Gap of a valence-bond solid of spin 3

An infinite chain repeats the sites A, B, of spins 3, 3. H = Σhᵢ has P(4) + P(5) + P(6) on AB and 2P(4) + 2P(5) + 2P(6) on BA, where P(J) projects two neighbours on total spin J. Bound the bulk gap Δ.

All bounds are rounded outwards (lower ones down, upper ones up). The percentage width comes from the printed bounds, as does the percentage after “at least”, which is rounded down.

The ground state Ω has n = 3, 3 spin-½ singlets on AB, BA, which caps J at 3, 3, and is unique by the AKLT argument. With x = Sᵢ·Sᵢ₊₁:
AB: J = 0, 1, 2, 3, 4, 5, 6 has x = −12, −11, −9, −6, −2, 3, 9, so h = (x + 12)(x + 11)(x + 9)(x + 6)(2x² − 26x + 75)/340200
BA: J = 0, 1, 2, 3, 4, 5, 6 has x = −12, −11, −9, −6, −2, 3, 9, so h = (x + 12)(x + 11)(x + 9)(x + 6)(2x² − 26x + 75)/170100

Upper bounds. The single mode ΣuᵢSᵢᶻΩ is orthogonal to Ω. Sᵢᶻ raises a bond's total spin J by at most 1, so the bond costs K|uᵢ − uᵢ₊₁|², with K the product of the top J's probability, the mean squared matrix element and the first penalty. Correlations are ⟨SᵢᶻSⱼᶻ⟩ = (Sᵢ+1)(Sⱼ+1)/3 times −n/(n+2) for each bond between.
bond | J: probability | squared element | K | −n/(n+2)
AB | 0: 1/7, 1: 12/35, 2: 12/35, 3: 6/35 | 3 → 4: 11/7 | 66/245 | −3/5
BA | 0: 1/7, 1: 12/35, 2: 12/35, 3: 6/35 | 3 → 4: 11/7 | 132/245 | −3/5
For uᵢ = (−1)ⁱ a cell has energy 792/245 and squared norm 40, so Δ ≤ 99/1225. Optimizing a plane wave that alters Ω's matrix-product tensors on 1, 2 sites (24, 152 parameters, 0.09 s) gives Δ ≤ 0.0714, 0.0432 at a phase per cell of 0. On 1 site, waves with Sᶻ = 0, 1, 2 give 0.0714, 0.0714, 0.207.

On three sites the penalized spins of the two bonds overlap by 6j symbols. The lowest sectors of h₁ + h₂ with several states in which both bonds can be penalized:
sites | total spin | bond spins | overlaps | least nonzero level
ABA | 1 | 4 × 4 | [[3/14]] | 98E² − 294E + 187 = 0, E = (21 − √67)/14
ABA | 2 | 4,5 × 4,5 | [[1/2,1/7], [1/7,1/42]] | 0.5877
ABA | 3 | 4,5,6 × 4,5,6 | [[97/154,17√11/154,3√13/154], [17√11/154,3/28,√143/924], [3√13/154,√143/924,1/924]] | 0.2319
ABA | 4 | 4,5,6 × 4,5,6 | [[9/22,13√429/462,√195/66], [13√429/462,23/84,√55/132], [√195/66,√55/132,1/132]] | 0.04227
ABA | 5 | 4,5,6 × 4,5,6 | [[−23/154,2√11/11,3√10/22], [2√11/11,1/2,√110/66], [3√10/22,√110/66,1/33]] | (E − 3)(15876E⁴ − 95256E³ + 192960E² − 150228E + 36673) = 0, E = 0.4541
ABA | 6 | 4,5,6 × 4,5,6 | [[−13/22,1/√22,3√6/11], [1/√22,2/3,2√33/33], [3√6/11,2√33/33,1/11]] | (E − 3)²(18E² − 54E + 35) = 0, E = (9 − √11)/6
BAB has the same least levels as ABA.
Over all sectors, listed or not, the nonzero levels are at least 0.0422 on ABA and BAB. As H² ≥ Σ(hᵢ + hᵢ₊₁)² − Σhᵢ², and h² is at most its largest weight times h, H² ≥ γH holds with γ, set by BA, equal to 0.0422 + 0.0422 − 2, which is not positive.

Lower bounds. Let εₘ be the least nonzero level of m consecutive terms with open ends. Terms more than 1 apart commute, so their products are ≥ 0, and ‖h‖ ≤ 2. Squaring the block and adding its translates, as Knabe did, then gives Δ ≥ (mεₘ − 2)/(m − 1), which no length below makes positive. More flexibly, a semidefinite program makes Σᵢⱼhᵢhⱼ/(m − |i − j|) − γΣhᵢ/m + Y⊗1 − 1⊗Y ≥ 0 on the block, where Y acts on the excited states of m − 1 terms, within each total spin. Over all translates Y cancels and only distant products are missing, so H² ≥ γH and Δ ≥ γ.
m | largest matrix | εₘ ≥ | its total spin and sites | unknowns in Y | γ | seconds
2 | 7 | 0.0422 | 4, ABA | 6 | fails (≈ −1.3) | 0.05
3 | 33 | 0.0371 | 1, BABA | 180 | fails (≈ −0.16) | 0.3
4 | 189 | 0.0417 | 4, ABABA | 5786 | 0.0149 | 51

What mattered at m = 4. Each version of that inequality is limited by a worst block state (uncertified), whose products at distance 0, 1, … add up to about the best γ, in units of its energy. With Y = 0 it has 17, 33, 33, 17% of its energy on successive terms (averaged over degenerate states), whereas Y forces equal shares, on average over where the block starts.
version | % of its energy in the leading parts of h | products by distance | γ
Y = 0 | AB(4): 45, BA(4): 26, AB(5): 16, BA(5): 11, the rest: 2 | 1.375, −1.930, 0.260, 0.007 | none
no products beyond distance 1 | AB(4): 38, AB(5): 23, BA(4): 22, BA(5): 14, the rest: 3 | 1.373, −1.848 | none
full | AB(4): 49, BA(4): 25, AB(5): 16, BA(5): 9, the rest: 1 | 1.3384, −1.5973, 0.2667, 0.0071 | 0.0149

So 0.0149 ≤ Δ ≤ 0.0432, a width of 66% of the upper bound. The bound from the best explicit u above is too high by at least 87%.